Choosing moments to bound the energy of a 12-site piece of the triangular lattice in the Hubbard model

The sites, with one orbital each, lie on a triangular grid:

 1   2       3
   4   5   6   7   8
 9  10          11  12

The 18 nearest-neighbour bonds are 1–2, 4–5–6–7–8, 9–10, 11–12, 1–4, 2–4, 2–5, 3–6, 3–7, 4–9, 4–10, 5–10, 7–11, 8–11 and 8–12. The Hamiltonian is H = −t Σ hᵢⱼ + Σ εᵢnᵢ + U Σ nᵢ↑nᵢ↓, where hᵢⱼ = Σσ (c†ᵢσ cⱼσ + h.c.) hops along a bond. Here t = 1 and U = 3, so energies are in units of t. The site energy εᵢ is 2 on site 4, and 0 elsewhere.

E₀ is the lowest energy of this finite lattice model with eight electrons. Which of 10 families of constraints raise a lower bound on it most cheaply?

Bounds are rounded outwards (lower ones down, upper ones up), and in the table of candidates, shares between 1.5% and 2% are rounded down. Unless stated otherwise, gaps and percentages come from the printed numbers.

The one-electron levels are −2.994, −2.699, −1.561, −1, −0.210, 0.537, 1 (three times), 1.764, 2.057 and 3.106, so eight free electrons close a shell below a gap of 0.790, at a total of −16.51. With the interaction, the best determinant found, which breaks spin symmetry with |n↑ − n↓| up to 0.52, gives E₀ ≤ −12.4445, and a Lanczos vector of spin 0 over 245,025 determinants gives E₀ ≤ −13.4343. Their difference, 0.9898, serves as the correlation energy.

A ground state makes the matrix ⟨A†B⟩ positive semidefinite for A, B in any list of operators, and has ⟨A†(Σnᵢ − 8)⟩ = 0, so the least ⟨H⟩ under these conditions is a lower bound. The first list has 1, cᵢσ, nᵢ, nᵢ↑nᵢ↓, cᵢ↑cᵢ↓, the spins Sᵢ and their adjoints. Averaging over spin rotations and the four permutations of the sites that preserve H leaves 295 unknown moments, and the bound is −16.5065, which up to rounding is no better than dropping the interaction. No state has the optimal moments found. They make site 2 empty, single and double with probabilities p₀ = 0.112, p₁ = 0.888 and p₂ = 0.000, for which Cauchy–Schwarz limits √(⟨h₁₂⟩² + ⟨h₂₄⟩² + ⟨h₂₅⟩²) to √(8p₁)(√p₀ + √p₂) = 0.89, yet they have √(1.572² + 0.742² + 0.809²) = 1.92.

At site 2 the equations of motion are
  [c₂↑, H] = −c₁↑ − c₄↑ − c₅↑ + 3n₂↓c₂↑,
  [n₂↓c₂↑, H] = 3n₂↓c₂↑ − (n₂↓c₁↑ − S⁻₂c₁↓ + c†₁↓c₂↑c₂↓) − (n₂↓c₄↑ − S⁻₂c₄↓ + c†₄↓c₂↑c₂↓) − (n₂↓c₅↑ − S⁻₂c₅↓ + c†₅↓c₂↑c₂↓).
They suggest some of these 10 candidates, each taken together with adjoints, spin-rotated images and i ↔ j:
- Hubbard operators: nᵢ↓cᵢ↑ on the 12 sites
- hops: Σσ c†ᵢσ cⱼσ on the 18 bonds
- triplet pairs: cᵢ↑cⱼ↑ on the 18 bonds
- spin-dressed electrons: Sᶻᵢcⱼ↑ + S⁻ᵢcⱼ↓ on the 18 bonds
- charge-dressed electrons: nᵢcⱼ↑ on the 18 bonds
- spin-3/2 operators: S⁺ᵢcⱼ↓ on the 18 bonds
- exchange operators: Sᵢ·Sⱼ on the 18 bonds
- distant spin dressings: Sᶻᵢcₖ↑ + S⁻ᵢcₖ↓ on the 16 pairs i, k two bonds apart
- distant pair dressings: c†ₖ↓cᵢ↑cᵢ↓ on the 16 pairs i, k two bonds apart
- two-site density matrices: ρ ⪰ 0 on the 18 bonds

Each round tries every candidate left. The table gives the share of the remaining gap that it closes, and in brackets the moments that it adds. Of those that close at least 2% and a third of the round's largest share, the best per added moment is kept. A row ends when its family is kept, and too large means over 3500 moments. We stop after six rounds. Figures for sets whose bounds aren't printed use unrounded values.

candidate | round 1 | round 2 | round 3 | round 4 | round 5 | round 6
Hubbard operators | 82% (117) | 70% (82)
hops | 29% (362) | 12% (339) | <0.1% (339) | 2% (313) | 3% (282) | 5% (233)
triplet pairs | 0% (70) | 0% (70) | 0% (70) | 0% (70) | 0% (70) | 0% (44)
spin-dressed electrons | 0% (488) | 33% (453) | 72% (611)
charge-dressed electrons | 24% (478) | 22% (443) | 33% (601) | 33% (976) | 33% (1281)
spin-3/2 operators | 0% (365) | 1% (341) | 0.4% (341) | 4% (185) | 3% (122) | 1.6% (122)
exchange operators | 0% (256) | 0.2% (256) | 0.2% (256) | 0% (243) | 0.2% (212) | 0.1% (212)
distant spin dressings | 0% (401) | 1% (401) | 53% (524) | 43% (903)
distant pair dressings | 3% (375) | 0.1% (375) | 16% (515) | 12% (897) | 14% (1156) | too large
two-site density matrices | 47% (35)

round | added | moments | largest block | seconds for the kept set | E₀ ≥ | gap/correlation energy
1 | two-site density matrices | 330 | 18 | 0.2 | −15.0524 | 163%
2 | Hubbard operators | 412 | 18 | 0.3 | −13.9147 | 49%
3 | spin-dressed electrons | 1023 | 41 | 0.9 | −13.5673 | 13%
4 | distant spin dressings | 1926 | 61 | 4.2 | −13.5106 | 7.7%
5 | charge-dressed electrons | 3207 | 84 | 13 | −13.4854 | 5.2%
6 | hops | 3440 | 84 | 17 | −13.4830 | 4.9%

The spin-dressed electrons work together with the two-site density matrices: they raise the bound by under 0.001 in round 1, but by 0.528 in round 2. Once the spin-dressed electrons are in, the gain from distant spin dressings falls from 0.256 to 0.0567. Leaving one family out of the final set multiplies its gap by 1.02 (two-site density matrices), 5.9 (Hubbard operators), 3.0 (spin-dressed electrons), 1.83 (distant spin dressings), 1.51 (charge-dressed electrons) and 1.05 (hops).

Here are some uncertified moments of the optima found, beside the symmetry-averaged trial state's. Some spin correlations are left out.

moment | round 1 | round 2 | round 6 | trial state
⟨n₁⟩ | 0.697 | 0.747 | 0.772 | 0.770
⟨n₂⟩ | 0.712 | 0.744 | 0.789 | 0.801
⟨n₃⟩ | 0.607 | 0.643 | 0.660 | 0.659
⟨n₄⟩ | 0.435 | 0.417 | 0.392 | 0.390
⟨n₅⟩ | 0.777 | 0.677 | 0.581 | 0.563
⟨n₁↑n₁↓⟩ | 0.025 | 0.029 | 0.054 | 0.058
⟨n₂↑n₂↓⟩ | 0.029 | 0.058 | 0.086 | 0.091
⟨n₃↑n₃↓⟩ | 0.021 | 0.038 | 0.050 | 0.052
⟨n₄↑n₄↓⟩ | 0.000 | 0.019 | 0.024 | 0.025
⟨n₅↑n₅↓⟩ | 0.002 | 0.040 | 0.048 | 0.049
⟨h₁₂⟩ | 1.144 | 1.210 | 1.330 | 1.356
⟨h₁₄⟩ | 0.628 | 0.667 | 0.576 | 0.564
⟨h₂₄⟩ | 0.754 | 0.732 | 0.722 | 0.724
⟨h₂₅⟩ | 0.911 | 0.843 | 0.801 | 0.789
⟨h₃₆⟩ | 1.122 | 1.202 | 1.243 | 1.258
⟨S₁·S₂⟩ | – | – | −0.315 | −0.325
⟨S₁·S₄⟩ | – | – | −0.030 | −0.028
⟨S₂·S₄⟩ | – | – | −0.061 | −0.061
⟨S₂·S₅⟩ | – | – | −0.078 | −0.072

The mean occupations per one-electron orbital, each rounded on its own, are:

level | round 1 | round 2 | round 6 | trial state
−2.994 | 1.984 | 1.968 | 1.947 | 1.949
−2.699 | 1.982 | 1.965 | 1.944 | 1.944
−1.561 | 1.964 | 1.835 | 1.907 | 1.913
−1.000 | 1.444 | 1.517 | 1.788 | 1.835
−0.210 | 0.527 | 0.502 | 0.155 | 0.087
0.537 | 0.023 | 0.096 | 0.037 | 0.036
1.000 | 0.014 | 0.034 | 0.054 | 0.058
1.764 | 0.020 | 0.005 | 0.026 | 0.026
2.057 | 0.009 | 0.006 | 0.026 | 0.028
3.106 | 0.005 | 0.003 | 0.007 | 0.007

With the multipliers checked in interval arithmetic, the families kept give −13.4830 ≤ E₀ ≤ −13.4343. For other values of U, here is the bracket with the first list and Hubbard operators, and the share of it that one more family closes.

U | −8 | −2 | 1 | 2 | 4 | 8 | 16
E₀ ≤ | −36.892 | −19.911 | −15.250 | −14.241 | −12.785 | −11.168 | −9.850
E₀ ≥ | −37.862 | −20.215 | −15.353 | −14.567 | −13.542 | −12.452 | −11.597
hops | 0% | 0% | 0% | 0% | 0% | <0.1% | 0.1%
triplet pairs | 0% | 0% | 0% | 0% | 0% | 0% | 0%
spin-dressed electrons | 16% | 38% | 70% | 71% | 70% | 68% | 66%
charge-dressed electrons | 36% | 40% | 53% | 46% | 39% | 38% | 42%
spin-3/2 operators | 0% | 0% | 0% | 0% | 0% | 0% | 0%
exchange operators | 0% | 0% | 0% | 0% | 0% | 0% | 0%
distant spin dressings | 7% | 36% | 58% | 56% | 50% | 44% | 38%
distant pair dressings | 10% | 24% | 23% | 20% | 15% | 12% | 9%
two-site density matrices | 5% | 2% | 10% | 14% | 12% | 13% | 16%